Certified bond orders and spin densities of a seven-site cluster with six bonds in the Hubbard model

The seven sites have one orbital each, and the six bonds are 1–2–3–4, 2–6, 2–7 and 3–5. The Hamiltonian is H = −t Σ hᵢⱼ + Σ εᵢnᵢ + U Σ nᵢ↑nᵢ↓, where hᵢⱼ = Σσ (c†ᵢσ cⱼσ + h.c.) hops along a bond. Here t = 1 and U = 4, so energies are in units of t. The site energy εᵢ is 1 on site 3, and 0 elsewhere.

Consider the lowest state of this finite lattice model with seven electrons and total spin S = Sᶻ = 1/2, or the equal mixture if there are several. We bound its expectation values of 12 local operators X, such as h₃₄, Sᶻ₁, n₁↑n₁↓ and S₃·S₄. A bond's order is ⟨hᵢⱼ⟩/2.

Bounds are rounded outwards (lower ones down, upper ones up). Ratios and percentages come from the printed numbers.

The one-electron levels are −2, −0.879, 0 (three times), 1.347 and 2.532, so seven free electrons leave an open shell, with three in the three orbitals at 0. A Lanczos vector of spin 1/2 over 1225 determinants shows that the lowest doublet has ⟨H⟩ ≤ −2.1961, against −1.7636 for the best determinant found, a correlation energy of 0.4325. So that doublet's ⟨X⟩ lies between the least and greatest values over all moments that obey its ceiling on ⟨H⟩, make ⟨A†B⟩ a positive semidefinite matrix, and have ⟨A†Z⟩ = 0 for Z = Σnᵢ − 7 and the total Sᶻ − 1/2 and S⁺. They are also invariant under the 12 permutations of the sites that preserve H. A and B run over 1, cᵢσ, nᵢ, nᵢ↑nᵢ↓, cᵢ↑cᵢ↓ and the spins Sᵢ and the families below, together with adjoints, spin-rotated images and i ↔ j.

level | added | moments | ⟨H⟩ ≥ | room under the ceiling | room/correlation energy | seconds for all X
1 | nᵢ↓cᵢ↑ on the 7 sites | 154 | −2.7982 | 0.6021 | 139% | 1.6
2 | Sᶻᵢcⱼ↑ + S⁻ᵢcⱼ↓ on the 6 bonds; Sᶻᵢcₖ↑ + S⁻ᵢcₖ↓ on the 9 pairs i, k two bonds apart | 453 | −2.2254 | 0.0293 | 6.8% | 9.7
3 | c†ⱼ↓cᵢ↑cᵢ↓ on the 6 bonds; nᵢcⱼ↑ on the 6 bonds; c†ᵢσ cⱼσ′ and cᵢσ cⱼσ′ on the 6 bonds | 816 | −2.2102 | 0.0141 | 3.3% | 31
4 | stationarity conditions, ⟨[H, A†B]⟩ = 0, true of any eigenstate, for A and B of the form cᵢ↑ or nᵢ↓cᵢ↑ | 816 | −2.2078 | 0.0117 | 2.7% | 29

Each end of each interval on ⟨X⟩ has its own verified certificate.

X | level 1 | level 2 | level 3 | level 4 | symmetry-averaged trial state
h₁₂ | [0.45, 1.15] | [0.769, 0.945] | [0.7995, 0.9209] | [0.8469, 0.8748] | 0.8642
h₂₃ | [−0.23, 1.43] | [0.44, 0.85] | [0.489, 0.762] | [0.553, 0.664] | 0.609
h₃₄ | [0.40, 1.40] | [0.87, 1.12] | [0.922, 1.086] | [0.985, 1.025] | 1.010
h₃₄ − h₂₃ | [−0.78, 1.47] | [0.09, 0.62] | [0.199, 0.558] | [0.323, 0.470] | 0.401
Sᶻ₁ | [−0.18, 0.32] | [0.191, 0.280] | [0.227, 0.271] | [0.236, 0.269] | 0.259
Sᶻ₂ | [−0.24, 0.35] | [−0.123, −0.052] | [−0.1132, −0.0744] | [−0.1065, −0.0845] | −0.0999
Sᶻ₃ | [−0.25, 0.41] | [−0.032, 0.137] | [0.002, 0.111] | [0.013, 0.100] | 0.058
Sᶻ₄ | [−0.25, 0.36] | [−0.164, −0.003] | [−0.145, −0.063] | [−0.141, −0.077] | −0.118
n₁↑n₁↓ | [0.000, 0.152] | [0.034, 0.073] | [0.0387, 0.0644] | [0.0483, 0.0524] | 0.0505
n₂↑n₂↓ | [0.00, 0.44] | [0.095, 0.191] | [0.1077, 0.1729] | [0.1360, 0.1444] | 0.1404
S₂·S₃ | [−0.68, 0.68] | [−0.208, −0.041] | [−0.178, −0.066] | [−0.162, −0.074] | −0.116
S₃·S₄ | [−0.73, 0.73] | [−0.382, −0.296] | [−0.3727, −0.3166] | [−0.3569, −0.3365] | −0.3486

Level 2 proves that ⟨h₃₄⟩ > ⟨h₂₃⟩ and that the spin density on site 4 is negative. Subtracting level 4's intervals of h₃₄ and h₂₃ would give [0.321, 0.472], 1.03 times as wide as bounding the difference itself. Stationarity narrows the intervals by 20% for Sᶻ₃ up to 87% for n₂↑n₂↓.

A worse trial state raises the ceiling. At level 3 the interval for h₂₃ then grows like this:

ceiling raised by | room | interval | width/√room
0 | 0.0141 | [0.489, 0.762] | 2.3
0.01 | 0.0241 | [0.447, 0.804] | 2.3
0.04 | 0.0541 | [0.359, 0.893] | 2.3
0.2 | 0.2141 | [0.101, 1.153] | 2.3

From the first row to the third, the width goes as the room to the power 0.50, near the ½ expected if the least energy at fixed ⟨X⟩ is quadratic in ⟨X⟩.